Intensity-dependent Rabi model with a Kerr term: lowest level of a sector

A doublet (σz = ±1, σ₊ = σ₋† = |↑⟩⟨↓|) couples to an untruncated oscillator a. In units of a's quantum,
H = a†a + 0.5σz + 0.25a†²a² + 0.4(a√(a†a) + √(a†a)a†)(σ₊ + σ₋).
Enclose the lowest energy E among the states that H connects to |0,↓⟩ (no quanta).

Bounds are rounded outwards (lower ones down, upper ones up). Gaps, misses and percentage errors come from the printed numbers.

a√(a†a)σ₊ annihilates |0,↓⟩, and √(a†a)a†σ₊ and √(a†a)a†σ₋ alternately generate |0,↓⟩, |1,↑⟩, |2,↓⟩, |3,↑⟩, |4,↓⟩, …. In this chain d(n) = ⟨n|H|n⟩ and β(n) = ⟨n−1|H|n⟩², counting sites from 0.
|2j,↓⟩: d(2j) = 2j − 0.5 + 0.25(2j)(2j−1) = j² + 1.5j − 0.5, β(2j) = 0.16(2j)².
|2j+1,↑⟩: d(2j+1) = (2j+1) + 0.5 + 0.25(2j+1)(2j) = j² + 2.5j + 1.5, β(2j+1) = 0.16(2j+1)².
Thus d = −0.5, 1.5, 2, 5, 6.5, 10.5, 13, 18, … and β = 0, 0.16, 0.64, 1.44, 2.56, 4, 5.76, 7.84, ….

For any weight q > 0, a link can lower the energy by at most qψ(n)² + (β/q)ψ(n−1)², by a completed square. So H ≥ diag R, with R(n) = d(n) − q(n) − β(n+1)/q(n+1) and q(0) = 0. The weights q(2j) = 2j and q(2j+1) = 1.6(2j+1) give
R(2j) = j² + 1.5j − 0.5 − 2j − 0.1(2j+1) = j² − 0.7j − 0.6,
R(2j+1) = j² + 2.5j + 1.5 − 1.6(2j+1) − 0.16(2j+2) = j² − 1.02j − 0.42.
So R = −0.6, −0.42, −0.3, −0.44, 2, … and E ≥ R(0) = −0.6.

Now keep sites 0 to 3 exact. For the tail, q(2j) = 2j and q(2j+1) = 2j+1 give
R(2j) = j² + 1.5j − 0.5 − 2j − 0.16(2j+1) = j² − 0.82j − 0.66,
R(2j+1) = j² + 2.5j + 1.5 − (2j+1) − 0.16(2j+2) = j² + 0.18j + 0.18.
Beyond site 3, R(n) ≥ R(4) = 1.7 ≥ x = −0.5886, so there the pivots of H − x, eliminated inwards by p(n) = d(n) − x − β(n+1)/p(n+1), are at least q(n). From q(4) = 4, rounding down:
p(3): 5.5886 − 2.56/4 → 4.9486
p(2): 2.5886 − 1.44/4.9486 → 2.2976
p(1): 2.0886 − 0.64/2.2976 → 1.81
p(0): 0.0886 − 0.16/1.81 → 0.0002
All are positive, so E ≥ −0.5886. The state ψ = (50, −11, 4, −1) has Σψ² = 2638 and Σdψ² = −1250 + 181.5 + 32 + 5 = −1031.5, and the links subtract 2(550√0.16 + 44√0.64 + 4√1.44) ≥ 520, so ⟨H⟩ ≤ (−1031.5 − 520)/2638 ≤ −0.5881.

The coupling lowers the level by S = d(0) − E ≈ 0.0883. Each row is a separate certificate, whose pivots keep more digits than the worked ones.
last site kept | lower (pivots) | upper (chain cut there) | gap/S | time
1 | −0.591 | −0.577 | 0.16 | 3 ms
2 | −0.5896 | −0.5869 | 0.031 | 4 ms
3 | −0.58841 | −0.58822 | 0.0022 | 5 ms
4 | −0.588334 | −0.588319 | 1.7e-4 | 3 ms
5 | −0.58832582 | −0.58832524 | 6.6e-6 | 5 ms
6 | −0.588325502 | −0.588325479 | 2.6e-7 | 4 ms

The bound −0.6 misses by 13% of S, of which 86% is ⟨R⟩ − R(0) and 14% the dropped squares. Uncertified, ⟨a†a⟩ ≈ 0.0582 and ⟨σz⟩ ≈ −0.907.

Second-order perturbation theory about site 0 gives −0.5 − 0.16/2 ≈ −0.5800, which is too high by 9.4% of S. Fourth order adds (0.16/2²)(0.16/2 − 0.64/2.5) ≈ −0.0070, and the sum, −0.5870, is too high by 1.5% of S. Without the odd links (rotating-wave approximation) the lowest level is the unpaired |0,↓⟩, at −0.5, which is too high by 100% of S.

With the couplings scaled by λ, new round weights, and the miss and S taken from each row's upper bound:
λ | bound from the least R | E | its miss/S
0.25 | −0.50625 | [−0.50503, −0.50502] | 25%
0.5 | −0.52500 | [−0.52046, −0.52045] | 22%
1.5 | −0.7880 | [−0.7344, −0.7343] | 23%
2 | −1.520 | [−1.076, −1.075] | 77%
3 | −4.00 | [−2.96, −2.95] | 43%